Ground-state phase diagram of the hard-core lattice gas on the stuffed kagome lattice

The infinite stuffed kagome lattice consists of the integer points (x, y), of type A where x and y are both even and B elsewhere, with metric R² = x² + xy + y². Each site has an occupation n = 0 or 1, and H = Σ V nᵢnⱼ − Σ μ nᵢ, counting each pair once, with couplings labelled by symmetry class. No two particles may form a pair of class 1.

class | R² | example | pairs per site
1 | 1 | (0,0) to (1,0), A–B | 3/2
1′ | 1 | (1,0) to (0,1), B–B | 3/2
3 | 4 | (0,1) to (2,1), B–B, ends share no class-1 neighbours | 3/2

Bound the ground-state energy per site, E₀, for all real V₁′, V₃, μ_A and μ_B.

With spatial averages θ = ⟨n⟩ and P = ⟨nᵢnⱼ⟩, the energy per site is E = −(1/4)μ_A θ_A − (3/4)μ_B θ_B + (3/2)V₁′P₁′ + (3/2)V₃P₃. An inequality that holds in every state of a small cluster can be averaged over all the cluster's symmetry images. That makes it a linear constraint on these moments in any configuration, periodic or not. Below, a, b, c, … are the values on a cluster's sites, in order, and brackets give the classes of their pairs.

On the pair a (0,1), b (2,1) [types BB; in class 3], L₁ = ⟨b(1−a)⟩ = θ_B − P₃ ≥ 0.
On the sites of L₁, L₂ = ⟨(1−a)(1−b)⟩ = 1 − 2θ_B + P₃ ≥ 0.
On the straight row a (0,1), b (1,1), c (2,1) [types BBB; ab, bc in class 1′; ac in 3], the integer N = a−b+c has ⟨N⟩ = θ_B and ⟨N²⟩ = 3θ_B − 4P₁′ + 2P₃, so N(N−1) ≥ 0 gives L₃ = θ_B − 2P₁′ + P₃ ≥ 0.
On (0,0), (1,0), (0,1) [types ABB; ab, ac excluded; bc in 1′], (a+b+c−1)(a+b+c−2) ≥ 0 gives L₄ = 1 − θ_A − 2θ_B + P₁′ ≥ 0.
On the sites of L₃, (a+b+c−1)(a+b+c−2) ≥ 0 gives L₅ = 1 − 3θ_B + 2P₁′ + P₃ ≥ 0.
On (1,0), (0,1), (1,1) [types BBB; all pairs in class 1′], (a+b+c−1)(a+b+c−2) ≥ 0 gives L₆ = 1 − 3θ_B + 3P₁′ ≥ 0.
On a (0,0), b (1,0), c (−1,1), d (0,1), e (1,1) [types ABBBB; ab, ac, ad excluded; bd, be, cd in 1′; ce in 3], L₇ = ⟨bcd + be(1−c) + c(1−b)(1−e) + (1−a)(1−b)(1−c)(1−d)⟩ = 1 − θ_A − 2θ_B + 3P₁′ − P₃ ≥ 0.

These, with the obvious θ_A ≥ 0, P₁′ ≥ 0 and P₃ ≥ 0, enclose a polytope with 10 vertices. As E is linear, its least value at a vertex bounds E₀ from below.

vertex | k with Lₖ = 0 | θ_A | θ_B | P₁′ | P₃ | E
I | 1, 3, 4, 7 | 1 | 0 | 0 | 0 | −μ_A/4
II | 1, 2, 3, 4 | 0 | 1 | 1 | 1 | (6V₁′ + 6V₃ − 3μ_B)/4
III | 1, 4, 6, 7 | 0 | 2/3 | 1/3 | 2/3 | (V₁′ + 2V₃ − μ_B)/2
IV | 1, 6, 7 | 0 | 1/3 | 0 | 1/3 | (2V₃ − μ_B)/4
V | 1, 3 | 0 | 0 | 0 | 0 | 0
VI | 4, 5, 6, 7 | 1/3 | 1/3 | 0 | 0 | (−μ_A − 3μ_B)/12
VII | 2, 4, 5, 6 | 0 | 2/3 | 1/3 | 1/3 | (V₁′ + V₃ − μ_B)/2
VIII | 5, 6 | 0 | 1/3 | 0 | 0 | −μ_B/4
IX | 2, 3, 4, 5 | 1/4 | 1/2 | 1/4 | 0 | (6V₁′ − μ_A − 6μ_B)/16
X | 2, 3, 5 | 0 | 1/2 | 1/4 | 0 | (3V₁′ − 3μ_B)/8

Periodic structures realize these:
I: particles on type A and vacancies on type B.
II: vacancies on type A and particles on type B.
III: particles only where y ≡ 1 mod 2 (4-site cell).
IV: particles only at (0,1), with periods (2,0), (0,2) (4-site cell).
V: the empty lattice.
VI: particles only where x − y ≡ 0 mod 3 (12-site √3×√3 cell).
VII: particles only at (1,0), (0,1), (2,1), (3,1), (1,2), (1,3), with periods (2,2), (−2,4) (12-site √3×√3 cell).
VIII: particles only at (0,1), (3,1), (1,2), with periods (2,2), (−2,4) (12-site √3×√3 cell).
IX: particles only at (0,0), (1,1), (2,1), (1,2), (3,2), (2,3), (3,3), with periods (4,0), (0,4) (16-site 2×2 cell).
X: particles only at (1,0), (3,0), (0,1), (3,1), (0,3), (1,3), with periods (4,0), (0,4) (16-site 2×2 cell).

As all 10 are realized, the bound is always exact. A realized vertex is a ground state wherever no adjacent vertex (in brackets) is lower, for example:
VIII: V₃ ≥ 0 (IV), μ_B ≥ 0 (V), μ_A ≤ 0 (VI), 2V₁′ + 2V₃ ≥ μ_B (VII), 3V₁′ ≥ μ_B (X).
IX: 2μ_B ≥ 2V₁′ + μ_A (I), 18V₁′ + 24V₃ + μ_A ≥ 6μ_B (II), 6μ_B ≥ 18V₁′ + μ_A (VI), 2V₁′ + 8V₃ + μ_A ≥ 2μ_B (VII), μ_A ≥ 0 (X).
X: 3V₁′ + 4V₃ ≥ μ_B (II), μ_B ≥ V₁′ (V), V₁′ + 4V₃ ≥ μ_B (VII), μ_B ≥ 3V₁′ (VIII), μ_A ≤ 0 (IX).

The last table starts from the box in which each moment has its own range, and admits the Lₖ by cluster size. It counts the region's vertices and those that a structure realizes. The searches whose results were kept took 0.03 s, with candidate clusters and inequalities already listed.

inequalities | vertices | realized | relative volume
none | 16 | 3 | 67.0
up to 2 sites | 12 | 3 | 16.8
up to 3 sites | 11 | 10 | 1.03
up to 5 sites | 10 | 10 | 1.00